80 bosons in a tilted double well with attraction: bounds from sums of squares

80 bosons share two modes, with hopping 50, energy offset 8 and on-site interaction U = −1. S_z is half the population difference, and a constant is dropped. On the 81 states of S = 40, with [S_x, S_y] = iS_z,
H = −S_z² − 100 S_x + 8 S_z.
Bound the lowest eigenvalue E.

Bounds are rounded outwards (lower ones down, upper ones up). Gaps and percentages come from the printed numbers, unless stated otherwise.

A coherent state along the unit vector n has ⟨S_x²⟩ = 1580 n_x² + 20, so ⟨H⟩ = −1580 n_z² − 4000 n_x + 320 n_z − 20. At n = (√0.9039, 0, −0.31), E ≤ −4073.98. At the unrounded minimum the curvatures of ⟨H⟩/S are 33.509 and 105.07, so harmonic fluctuations would lower its −4073.991 by (√105.07 − √33.509)²/4, to −4078.968 (uncertified). With m the projection on the unrounded best n, the states m = 39 and 38 lie 69.3 and 139 above m = 40, and |⟨40|H|38⟩| ≈ 25.5. Mixing m ≥ 38 gives E ≤ −4078.504, m ≥ 36 gives E ≤ −4078.973, m ≥ 32 gives E ≤ −4079.038 and m ≥ 24 gives E ≤ −4079.040.

Berezin–Lieb. H is an integral over coherent-state projectors, which resolve the identity, of a function found by S_x → 41 n_x and S_x² → 41·41.5 n_x² − 20.5. So E is at least that function's minimum on the sphere. The function is −1701.5 n_z² − 4100 n_x + 328 n_z + 20.5. Adding 2177.92 (n² − 1) and completing squares, E ≥ 20.5 − 2177.92 − 2050²/2177.92 − 164²/476.42 ≥ −4143.47.

Real squares. Adding 1.3 times the Casimir S_x² + S_y² + S_z² = 1640 gives H + 2132 = 1.3 S_x² + 1.3 S_y² + 0.3 S_z² − 100 S_x + 8 S_z. Completing each square, E ≥ −2132 − 50²/1.3 − 4²/0.3 ≥ −4108.42. Equality would need the sharp values S_x ≈ 38.5, S_y = 0 and S_z ≈ −13.3, against ΔS_y ΔS_z ≥ |⟨S_x⟩|/2 ≈ 19.25.

Complex squares are positive too, and bring in the commutators:
A = 1.307 S_x − 0.709 iS_y − 49.734, A†A = 1.708249 S_x² + 0.502681 S_y² − 130.004676 S_x + 0.926663 S_z + 2473.470756,
B = 0.307 S_z − 0.532 iS_y + 3.6455, B†B = 0.283024 S_y² + 0.094249 S_z² − 0.163324 S_x + 2.238337 S_z + 13.28967025.
With 1.307 times the Casimir,
H + 2143.48 = 1.307 S_x² + 1.307 S_y² + 0.307 S_z² − 100 S_x + 8 S_z = A†A/1.307 + B†B/0.307 + r S_y² − 49.734²/1.307 − 3.6455²/0.307,
where r = 1.307 − 0.709²/1.307 − 0.532²/0.307 ≈ 0.00049 > 0. So E ≥ −2143.48 − 49.734²/1.307 − 3.6455²/0.307 ≥ −4079.25.

Diagonalization gives E ≤ −4079.04016, which is about 5.05 below the best coherent state's −4073.991. Gaps are shares of that 5.05. The ground state's unrounded moments give ⟨A†A/1.307⟩ ≈ 0.15, ⟨B†B/0.307⟩ ≈ 0.055 and ⟨r S_y²⟩ ≈ 0.0055. The harmonic estimate is too high by 1.4%. The best sums of squares of polynomials of degree d in the spin give these bounds, beside the (uncertified) moments of their dual solutions. Each row has its own certificate, which isn't printed, so d = 1 can beat the rounded squares above.
d | operators | E ≥ | gap | ⟨S_x²⟩ | ⟨S_y²⟩ | ⟨S_z²⟩ | ⟨S_x⟩ | ⟨S_z⟩ | time
1 | 4 | −4079.24068 | 4.0% | 1453.88 | 10.98 | 175.15 | 38.09 | −11.92 | 20 ms
2 | 9 | −4079.04017 | 0.00020% | 1453.66 | 11.27 | 175.07 | 38.08 | −11.95 | 50 ms
exact | – | −4079.04017 | – | 1453.66 | 11.27 | 175.07 | 38.08 | −11.95 | –

For other spins, with the linear terms multiplied by S/40, the energy, that scale and each method's gap are below. The row S = 40 uses the figures above, and the others unrounded ones.
S | E ≤ | scale | Berezin–Lieb | real squares | d = 1 | d = 2
10 | −259.27 | 1.23 | 1331% | 582% | 19% | ≤0.01%
20 | −1025.55 | 2.51 | 1287% | 579% | 8.5% | ≤0.01%
40 | −4079.04 | 5.05 | 1276% | 582% | 4.0% | 0.00020%
80 | −16269.88 | 10.1 | 1274% | 584% | 1.9% | ≤0.01%